Onsager's bound for 120 fermions with twelve internal states around a charge 120

In atomic units and in the continuum, 120 fermions of unit mass, each with twelve internal states, around a fixed charge 120 have H = Σ (pᵢ²/2 − 120/rᵢ) + Σ 1/rᵢⱼ, with 7140 pairs. Bound the lowest energy E.

Final and intermediate bounds are rounded outwards (lower ones down, upper ones up), with their coefficients rounded in the safe direction. Gaps and percentages come from the printed numbers.

1. Bare shells. The repulsion is positive and can be dropped. The levels −7200/n², with 12n² places each, fill as 12, 48, 60, so E ≥ −7200·(12 + 48/4 + 60/9) = −220800.

2. Screened shells. Let v = δ/(e^(δr) − 1). Lowering the centrifugal 1/r² to v² + δv makes −120v solvable (Eckart), with levels −(120/n − nδ/2)²/2 for all ℓ < n. Once n²δ ≥ 240 a level counts as 0, which is higher. Their filled sum is at least
S = −6(120 − δ/2)² − 24(60 − δ)² = −172800 + 3600δ − 51δ²/2, if δ ≥ 80/3, which unbinds n = 3 and leaves 60 of the 120 at zero energy.
A cloud with potential Q(1/r − v) turns p²/2 − 120/r into Q/120 of the screened operator plus 1 − Q/120 of the bare one, and each is filled separately.

3. One kernel for everything. The kernel w = 1/r − v has a positive Fourier transform (Mathieu's inequality), and w(0) = δ/2. So the w-energy of 120 unit charges and a central −Q, self-energies included, isn't negative: Σ 1/rᵢⱼ ≥ QΣ w(rᵢ) − (120 + Q²)δ/4. Here and below, the rows show the best Q from a scan of integers, and a few others.
Q = 60: E ≥ (1/2)S − (1/2)·220800 − (120/4 + 3600/4)δ ≥ −196800 + 870δ − 12.75δ², at least −182000 for δ = 34.
Q = 78: E ≥ (13/20)S − (7/20)·220800 − (120/4 + 6084/4)δ ≥ −189600 + 789δ − 16.58δ², at least −180400 for δ = 27.
Q = 120: E ≥ S − (120/4 + 14400/4)δ ≥ −172800 − 30δ − 25.5δ², at least −192200 for δ = 27.

4. Onsager's inequality. The kernel (1 − e^(−μr))/r < 1/r is positive definite, and completing its square about a potential u(r)/r with u(0) = 0 gives Σ 1/rᵢⱼ ≥ Σ u(rᵢ)/rᵢ − ½∫(u′² + u″²/μ²)dr − 60μ. For u = Q(1 − rv) the integral term is Q²(δ + δ³/(5μ²))(15 − π²)/36, and (15 − π²)/36 < 1/7. The best μ/δ is near (Q²/1050)^(1/3).
Q = 60, μ = 1.5δ: E ≥ (1/2)S − (1/2)·220800 − (3600/7 + 3600/(35·1.5²) + 120·1.5/2)δ ≥ −196800 + 1150δ − 12.75δ², at least −170900 for δ = 45.
Q = 90, μ = 2δ: E ≥ (3/4)S − (1/4)·220800 − (8100/7 + 8100/(35·2²) + 120·2/2)δ ≥ −184800 + 1365δ − 19.13δ², at least −160500 for δ = 36.
Q = 120, μ = 2.4δ: E ≥ S − (14400/7 + 14400/(35·2.4²) + 120·2.4/2)δ ≥ −172800 + 1327δ − 25.5δ², at least −155600 for δ = 27.

5. A trial state. For this bound, take the filling 1s¹² 2p³⁶ 2s¹² 3d⁶⁰, which needn't be the atom's own. Average over determinants and drop exchange. By Newton's theorem each pair repels by at most ⟨1/r⟩ of its later member, so each subshell sees a point charge Z* and can be hydrogenic. Within a nodeless one there is a further factor 1 − C(4n, 2n)/16ⁿ, at most 5/8 for 1s, 0.73 for 2p and 0.78 for 3d. Some combination of hydrogenic 1s and 2s is orthogonal to the 1s already chosen, and serves as 2s with energy at most −Z*²/8.
1s¹²: Z* = 120 − 5.5·5/8 = 116.5625, energy −12·116.5625²/2 ≤ −81520
2p³⁶: Z* = 120 − 12 − 17.5·0.73 = 95.225, energy −36·95.225²/8 ≤ −40805
2s¹²: Z* = 120 − 48 − 5.5 = 66.5, energy −12·66.5²/8 ≤ −6633
3d⁶⁰: Z* = 120 − 60 − 29.5·0.78 = 36.99, energy −60·36.99²/18 ≤ −4560
The sum is −133518, and rounding up, E ≤ −133500.

Result: −155600 ≤ E ≤ −133500. Relative to the trial state's total binding, 133500, the gaps are 65.4% (no repulsion), 35.1% (Onsager, one kernel) and 16.6% (Onsager). Screening with Q = 120 closes 74.7% of the first gap.

Uncertified slack: at Q = 120 and δ = 27 the true one-particle levels are 1s¹² −5671, 2s¹² −545, 2p³⁶ −489, with 60 left near zero. They sum to about −92196, against S ≈ −94189, so step 2 loses 1993. A numerical mean field with exchange gives −139956, which is 6456 below the trial bound. That leaves 13651 of the gap 22100 to Onsager's step and that estimate's own error.

Second case. 120 fermions of unit mass, each with twelve internal states, around a fixed charge 127 have H = Σ (pᵢ²/2 − 127/rᵢ) + Σ 1/rᵢⱼ, with 7140 pairs.

1. Bare shells. The levels −16129/(2n²), with 12n² places each, fill as 12, 48, 60, so E ≥ −(16129/2)·(12 + 48/4 + 60/9) = −741934/3 ≥ −247400.

2. Screened shells. Their filled sum is at least
S = −6(127 − δ/2)² − 24(127/2 − δ)² − 30(127/3 − 3δ/2)² = −741934/3 + 7620δ − 93δ².

3. Onsager's inequality. The kernel (1 − e^(−μr))/r < 1/r is positive definite, and completing its square about a potential u(r)/r with u(0) = 0 gives Σ 1/rᵢⱼ ≥ Σ u(rᵢ)/rᵢ − ½∫(u′² + u″²/μ²)dr − 60μ. The best μ/δ is near (Q²/1050)^(1/3).
Q = 60, μ = 1.5δ: E ≥ (60/127)S − (67/127)·247400 − (3600/7 + 3600/(35·1.5²) + 120·1.5/2)δ ≥ −247400 + 2950δ − 43.94δ², at least −197900 for δ = 34.
Q = 90, μ = 2δ: E ≥ (90/127)S − (37/127)·247400 − (8100/7 + 8100/(35·2²) + 120·2/2)δ ≥ −247400 + 4065δ − 65.91δ², at least −184800 for δ = 31.
Q = 120, μ = 2.4δ: E ≥ (120/127)S − (7/127)·247400 − (14400/7 + 14400/(35·2.4²) + 120·2.4/2)δ ≥ −247400 + 4927δ − 87.88δ², at least −178400 for δ = 28.
Q = 127, μ = 2.5δ: E ≥ S − (16129/7 + 16129/(35·2.5²) + 120·2.5/2)δ ≥ −247400 + 5092δ − 93δ², at least −177800 for δ = 27.

4. A trial state.
1s¹²: Z* = 127 − 5.5·5/8 = 123.5625, energy −12·123.5625²/2 ≤ −91606
2p³⁶: Z* = 127 − 12 − 17.5·0.73 = 102.225, energy −36·102.225²/8 ≤ −47024
2s¹²: Z* = 127 − 48 − 5.5 = 73.5, energy −12·73.5²/8 ≤ −8103
3d⁶⁰: Z* = 127 − 60 − 29.5·0.78 = 43.99, energy −60·43.99²/18 ≤ −6450
The sum is −153183, and rounding up, E ≤ −153100.

Result: −177800 ≤ E ≤ −153100. Relative to the trial state's total binding, 153100, the gaps are 61.6% (no repulsion) and 16.1% (Onsager). Screening with Q = 127 closes 73.8% of the first gap.

Uncertified slack: at Q = 127 and δ = 27 the true one-particle levels are 1s¹² −6441, 2s¹² −666, 2p³⁶ −610, 3s¹² −1.7, with 48 left near zero. They sum to about −107264, against S ≈ −109368, so step 2 loses 2104. A numerical mean field with exchange gives −160385, which is 7285 below the trial bound. That leaves 15311 of the gap 24700 to Onsager's step and that estimate's own error.

Rescaling step 1 shows that a state with kinetic energy T has a nuclear attraction of at most 2√(247400T). In the state of energy E, T = −E ≥ 153100 by the virial theorem, and the repulsion is the attraction less 2T. That falls with T here, so ⟨Σ 1/rᵢⱼ⟩ ≤ 2√(247400·153100) − 2·153100 ≤ 83100.